Building a superpotential for the smeared Cornell potential for strangeonium, one function at a time

In the continuum in three dimensions, H = −2∇² + V(r), in GeV and GeV⁻¹, for two quarks of mass 0.5, with V(r) = −0.6 erf(0.5r)/r + 0.18r. Bound the lowest level E with ℓ = 0 and with ℓ = 1 by factorizing H. Errors are relative to the kinetic energy.

Bounds are rounded outwards (lower ones down, upper ones up). Errors come from the printed numbers, unless stated otherwise.

For ℓ = 0 and any φ(r), let A = d/dr − 1/r + φ. On reduced radial functions H = 2A†A + L, where L = V + 2(φ′ + 2φ/r − φ²), so E ≥ inf L (Barta), as A†A ≥ 0. If the solution of Au = 0 has a finite norm and energy, it gives the upper bound ⟨L⟩. Maximizing inf L is a convex problem. Of 32 candidate terms, each step adds the one that does best and can be rounded and proved in interval arithmetic, with near ties going to the shorter formula. A few of the others, picked by rank, are compared with it, using unrounded and uncertified optima. The tables give each step's bounds, L at a few radii, and the time to round and prove the lower bound. Errors are measured from the middle of the node count's interval.

1. Alone, r e^(−0.1r) leaves an error of 4.8%. Using √r instead would make it 3.3 times as large, and using r/(25 + r²) instead would make it 4.4 times as large. With φ = 0.1785r e^(−0.1r), L = 0.18r − 0.6 erf(0.5r)/r + 1.071e^(−0.1r) − 0.0357r e^(−0.1r) − 0.0637245r²e^(−0.2r) ≥ 0.732, tightest at r ≈ 0 and 4.5.
2. Adding r/√(25 + r²) removes 51% of the error. That gain would be 95% as large with r e^(−r), 89% with 1/(2 + r) and 85% with 1/r. With φ = 0.22r e^(−0.1r) − 0.197r/√(25 + r²), L = 0.18r − 0.6 erf(0.5r)/r + 1.32e^(−0.1r) − 0.044r e^(−0.1r) − 0.0968r²e^(−0.2r) − 1.182/√(25 + r²) + 0.17336r²e^(−0.1r)/√(25 + r²) − 0.077618r²/(25 + r²) + 0.394r²/(25 + r²)^(3/2) ≥ 0.7408, tightest at r ≈ 1.5 and 3.7.
3. Adding r e^(−0.04r²) removes 37% of the error. That gain would be 92% as large with r/√(1 + r²), under 1% with e^(−r) and under 1% with 1/r. With φ = 0.27r e^(−0.1r) − 0.36r/√(25 + r²) − 0.011r e^(−0.04r²), φ′ = 0.027(10 − r)e^(−0.1r) − 9/(25 + r²)^(3/2) + 0.00044(2r² − 25)e^(−0.04r²) and L ≥ 0.7439, tightest at r ≈ 1.8 and 4.7.
4. Adding r e^(−0.5r) removes 91% of the error. That gain would be 98% as large with r e^(−0.01r²). With φ = −0.22r e^(−0.1r) + 1.812r/√(25 + r²) − 0.05372r e^(−0.04r²) + 0.0938r e^(−0.5r), φ′ = 0.022(r − 10)e^(−0.1r) + 45.3/(25 + r²)^(3/2) + 0.0021488(2r² − 25)e^(−0.04r²) + 0.0469(2 − r)e^(−0.5r) and L ≥ 0.74861, tightest at r ≈ 3.0 and 5.8.
5. Adding r e^(−0.01r²) removes 39% of the error. That gain would be 78% as large with r/√(100 + r²). With φ = −0.03r e^(−0.1r) + 1.19r/√(25 + r²) − 0.0412r e^(−0.04r²) + 0.0508r e^(−0.5r) − 0.036344r e^(−0.01r²), φ′ = 0.003(r − 10)e^(−0.1r) + 29.75/(25 + r²)^(3/2) + 0.001648(2r² − 25)e^(−0.04r²) + 0.0254(2 − r)e^(−0.5r) + 0.00072688(r² − 50)e^(−0.01r²) and L ≥ 0.7488, tightest at r ≈ 2.7 and 5.7.

A validated node count gives 0.74909316 < E < 0.74909317, with a kinetic energy near 0.357.
step | lower | error | upper | error | L(0.5) | L(1.7) | L(3.1) | L(4.8) | L(8) | time
1 | 0.732 | 4.8% | u ∉ L² | – | 0.746 | 0.755 | 0.745 | 0.734 | 0.894 | 10 ms
2 | 0.7408 | 2.3% | u ∉ L² | – | 0.7442 | 0.7413 | 0.7415 | 0.7473 | 0.9265 | 30 ms
3 | 0.7439 | 1.5% | u ∉ L² | – | 0.7652 | 0.7444 | 0.7472 | 0.7439 | 0.8612 | 50 ms
4 | 0.74861 | 0.14% | 0.7491024 | 0.0026% | 0.75032 | 0.74881 | 0.74862 | 0.74905 | 0.7655 | 0.1 s
5 | 0.7488 | 0.082% | 0.7490985 | 0.0015% | 0.74901 | 0.74882 | 0.74883 | 0.74903 | 0.7612 | 0.1 s

Refitting without one term multiplies the final unrounded error by 1.1 (r e^(−0.1r)), 2.4 (r/√(25 + r²)), 3.6 (r e^(−0.04r²)), 1.9 (r e^(−0.5r)) and 1.6 (r e^(−0.01r²)). At step 4 the dual optimum (uncertified), the lowest-energy distribution that these terms can't rule out, puts probabilities 0.178, 0.621 and 0.201 at r ≈ 1.13, 3.04 and 5.80. Its ⟨r⟩ ≈ 3.25 and ⟨V⟩ ≈ 0.392 compare with the true 3.26 and 0.392.

For ℓ = 1, L = V + 2(φ′ + 4φ/r − φ²).

1. Alone, √r leaves an error of 7.8%. Using r/√(25 + r²) instead would make it 1.4 times as large, and using √(1 + r) instead would make it 1.5 times as large. With φ = 0.23√r, L = 2.07/√r + 0.0742r − 0.6 erf(0.5r)/r ≥ 1.176, tightest at r ≈ 4.7. Here u = r² exp(−23r^(3/2)/150).
2. Adding r e^(−0.05r) removes 91% of the error. That gain would be 97% as large with r/(4 + r²). With φ = 0.08√r + 0.084r e^(−0.05r), L = 0.72/√r + 0.1672r − 0.6 erf(0.5r)/r + 0.84e^(−0.05r) − 0.0084r e^(−0.05r) − 0.02688r^(3/2) e^(−0.05r) − 0.014112r²e^(−0.1r) ≥ 1.2106, tightest at r ≈ 5.9. Here u = r² exp(−4r^(3/2)/75 + 33.6e^(−0.05r) + 1.68r e^(−0.05r)).
3. Adding r/√(1 + r²) removes 31% of the error. That gain would be 73% as large with r e^(−0.5r). With φ = 0.3√r + 0.004r e^(−0.05r) − 0.182r/√(1 + r²), φ′ = 0.15/√r + 0.0002(20 − r)e^(−0.05r) − 0.182/(1 + r²)^(3/2) and L ≥ 1.2117, tightest at r ≈ 3.1 and 6.9.

A validated node count gives 1.2141308 < E < 1.2141309, with a kinetic energy near 0.492.
step | lower | error | upper | error | L(1) | L(3.1) | L(4.6) | L(6.5) | L(10) | time
1 | 1.176 | 7.8% | 1.2164 | 0.46% | 1.832 | 1.218 | 1.176 | 1.202 | 1.337 | 9 ms
2 | 1.2106 | 0.72% | 1.214204 | 0.015% | 1.3276 | 1.2112 | 1.2120 | 1.2113 | 1.2635 | 30 ms
3 | 1.2117 | 0.49% | 1.214169 | 0.0078% | 1.3858 | 1.2118 | 1.2129 | 1.2120 | 1.2164 | 50 ms

At step 3 the dual optimum (uncertified), the lowest-energy distribution that these terms can't rule out, puts probabilities 0.54 and 0.46 at r ≈ 3.2 and 6.6. Its ⟨r⟩ ≈ 4.76 and ⟨V⟩ ≈ 0.717 compare with the true 4.78 and 0.722.

These factorizations alone put the excitation energy between 0.4626 and 0.4654.